112 electrons with spin and two valleys in a two-dimensional parabolic dot

N = 112 electrons with spin and two valleys have H = Σ½(pᵢ² + rᵢ²) + ΣV(rᵢⱼ) on ℝ², in oscillator units, with V = 4/r for each of 6216 pair distances r. E is the ground-state energy.

Bounds are rounded outwards (lower ones down, upper ones up), and the constants in the Onsager bound in the safe direction. Gaps come from the printed numbers.

Filling shells gives 4 × 1 + 8 × 2 + 12 × 3 + 16 × 4 + 20 × 5 + 24 × 6 + 28 × 7 = 560 for V = 0, of which 559 is internal. Keeping fractions x of the internal kinetic energy and y of the trap leaves 559√(xy).

Tangent: convexity in r² gives 1/r ≥ 3/(2 × 7.75) − r²/(2 × 7.75³). Over 6216 pairs that uses 112 × 4/7.75³ = 0.96244 of the trap, so E ≥ 1 + 559√0.03756 + 37296/7.75, at least 4921.72.

Pairs: give them 0.8 of the kinetic energy and 0.99 of the trap, as 1.6p²/112 + 0.99r²/224 + 4/r each. Its levels are certified to be at least 0.7952 if even and 0.7955 if odd, and the Young diagram [4²⁸] allows the most even pairs, (6216 − 1344)/2 = 2436. So E ≥ 1 + 559√(0.2 × 0.01) + 2436 × 0.7952 + 3780 × 0.7955 ≥ 4970.09. Giving them everything, as Hall and Post do, yields 4971.82, which is better.

Onsager: centre a countercharge 112 on the centre of mass, ρ = 0, with surface density ∝ √(10.25² − ρ²). In the plane its potential is at least 84π(1 − ρ²/210.125)/10.25, and its self-energy is 3763.2π/10.25. Spreading each electron on a sphere of radius 10.25/√336 costs at most √336/10.25. As field energy is positive, ΣV + 0.9802065 × ½Σρᵢ² ≥ 4 × (1730.11338 − 200.29209) up to rounding, so E ≥ 1 + 559√0.0197935 + 6119.28516, at least 6198.93.

From above, take the closed-shell determinant at internal frequency Ω. By relative quanta q, with 1/r in units of √(πΩ/2):
q | pairs | ⟨1/r⟩ | product
0 | 208929/512 | 1 | 408.064
1 | 121555/128 | 1/2 | 474.824
2 | 164745/256 | 1/2 | 321.768
3 | 135695/128 | 3/8 | 397.544
4 | 303135/512 | 3/8 | 222.023
5 | 54915/64 | 5/16 | 268.140
6 | 54831/128 | 5/16 | 133.865
7 | 35595/64 | 35/128 | 152.078
8 | 126063/512 | 35/128 | 67.325
9 | 35175/128 | 63/256 | 67.628
10 | 25641/256 | 63/256 | 24.649
11 | 10395/128 | 231/1024 | 18.320
12 | 9009/512 | 231/1024 | 3.969
The sum is 2560.197, so the energy is 1 + 279.5(Ω + 1/Ω) + 12834.924√Ω, and Ω = 0.12 gives E ≤ 6809.86.

Relative to the shift 6809.86 − 560, the gaps are 30% for the tangent, 29% for pairs and 9.8% for Onsager, so 6198.93 ≤ E ≤ 6809.86.

For other N:
N | free | tangent point | tangent bound | radius | Onsager | Ω | upper
56 | 200 | 6.15 | 1541.72 | 8.15 | 1852.15 | 0.14 | 2121.52
111 | 553 | 7.7 | 4849.60 | 10.2 | 6103.16 | 0.12 | 6708.52
113 | 568 | 7.75 | 4996.60 | 10.3 | 6293.72 | 0.12 | 6912.69
224 | 1584 | 9.7 | 15664.03 | 12.9 | 20399.37 | 0.11 | 21786.13